Ground-state energy of a 3:1 mixture of parallel dipoles with Z = 1 and 5 in 2 dimensions

Classical parallel dipoles of the species P and Q, with moments Z = 1 and 5, fill a plane in the proportions 3:1. The pair energy is Z_i Z_j/r³. The dipoles are normal to the plane, and there is one per unit area on average. Bound E₀, the infimum of the energy per formula unit P₃Q over all periodic arrangements, with any cell.

Bounds are rounded outwards (lower ones down, upper ones up). Gaps and other differences come from the printed bounds.

Write 1/r³ = (2/√π) ∫ √τ exp(−τr²) dτ. Each Gaussian is nonnegative and so is its transform, so it contributes at least the larger of 0 and ½[16π/τ − 28], from the mean density and ΣZ² = 28. They cross at τ = (4/7)π. Integrating gives Onsager's smearing bound, E₀ ≥ (4π/3) × 28 × (4/7)^(3/2) ≥ 50.6.

A crystal with the energy ε per particle at density 1 has ερ^(3/2) at density ρ. Coexisting crystals at equal pressure then have the mean energy ⟨ε^(2/5)⟩^(5/2), so the table gives ε^(2/5). It has the pure crystals and the best compounds tried (overall or for this composition), whose free parameters are tuned within a range.
formula | structure type | if unmixed | change | value, at most
P | triangular | – | – | 1.816362
Q | triangular | – | – | 6.582311
PQ | checkerboard | 4.199337 | −0.036 | 4.162964
PQ | alternating rows (b/a = 1.3) | 4.199337 | −0.023 | 4.176473
PQ₂ | double rows (b/a = 3.77) | 4.993661 | −0.025 | 4.969027
P₂Q | double rows (b/a = 2.58) | 3.405012 | −0.042 | 3.363086
P₂Q | centred honeycomb | 3.405012 | −0.034 | 3.371205
P₃Q | centred kagome | 3.007849 | −0.0099 | 2.997986
P₄Q | squares in squares | 2.769552 | −0.034 | 2.735275
The lowest combination with the right composition is (1/2) P₂Q + (1/2) P₄Q, with E ≤ 60.843. Here P₂Q is c2mm with a = 1.624 and b/a = 2.576, P at (0, 0.293), Q at (0, 0). Here P₄Q is p4mm with a = 2.146, Q at (0, 0), P at (0.219, 1/2).

More generally, replace each pair energy by a smooth h_ij(r) that is no larger. If the matrix of Fourier transforms ĥ_ij(k) is positive semidefinite, the sum of h over all pairs and self-pairs is a sum of squares over k, so keeping k = 0 alone gives E₀ ≥ [Σ n_i n_j ĥ_ij(0)/4 − Σ n_i h_ii(0)]/2, where n = 3, 1. A semidefinite program takes h_ij as a Gaussian-smoothed pair energy plus a polynomial in r² times a Gaussian, and interval arithmetic verifies it. Its dual is the relaxed optimum, a set of neighbour shells (uncertified, and counted only above 0.02 neighbours) that no crystal need have. The table has the nearest shell of each kind of pair. Gaps are relative to the size of the upper bound.
method | P around P | Q around P | Q around Q | lower bound | gap | seconds (per Gaussian width)
Gaussians | – | – | – | 50.6 | 17% | –
degree 3 | 2.84 at 0.89 | 3.34 at 1.26 | – | 60.083 | 1.2% | 0.2
degree 7 | 2.63 at 0.90 | 2.7 at 1.20 | 0.35 at 1.69 | 60.558 | 0.47% | 0.2
degree 15 | 2.63 at 0.90 | 2.67 at 1.19 | 0.049 at 1.62 | 60.575 | 0.44% | 0.6
degree 25 | 2.68 at 0.90 | 2.64 at 1.19 | 0.13 at 1.60 | 60.583 | 0.43% | 1.0
So 60.583 ≤ E₀ ≤ 60.843. For comparison, P₂Q has 2 P around P at 0.89, 2 Q around P at 1.19 and 2 Q around Q at 1.62; P₄Q has 2 P around P at 0.85, 2 Q around P at 1.17 and 4 Q around Q at 2.15.

Do the species mix? For one species with Z = 1 at density 1, the same method proves an energy ε of at least 4.4463725 per particle. By scaling, a fully separated state, whatever its crystals, has E ≥ 4[Σ n (Z²ε)^(2/5)/4]^(5/2) ≥ 62.762, and the pure crystals above give E ≤ 62.763. The combination above is lower, so mixing saves between 1.919 and 2.18 per formula unit.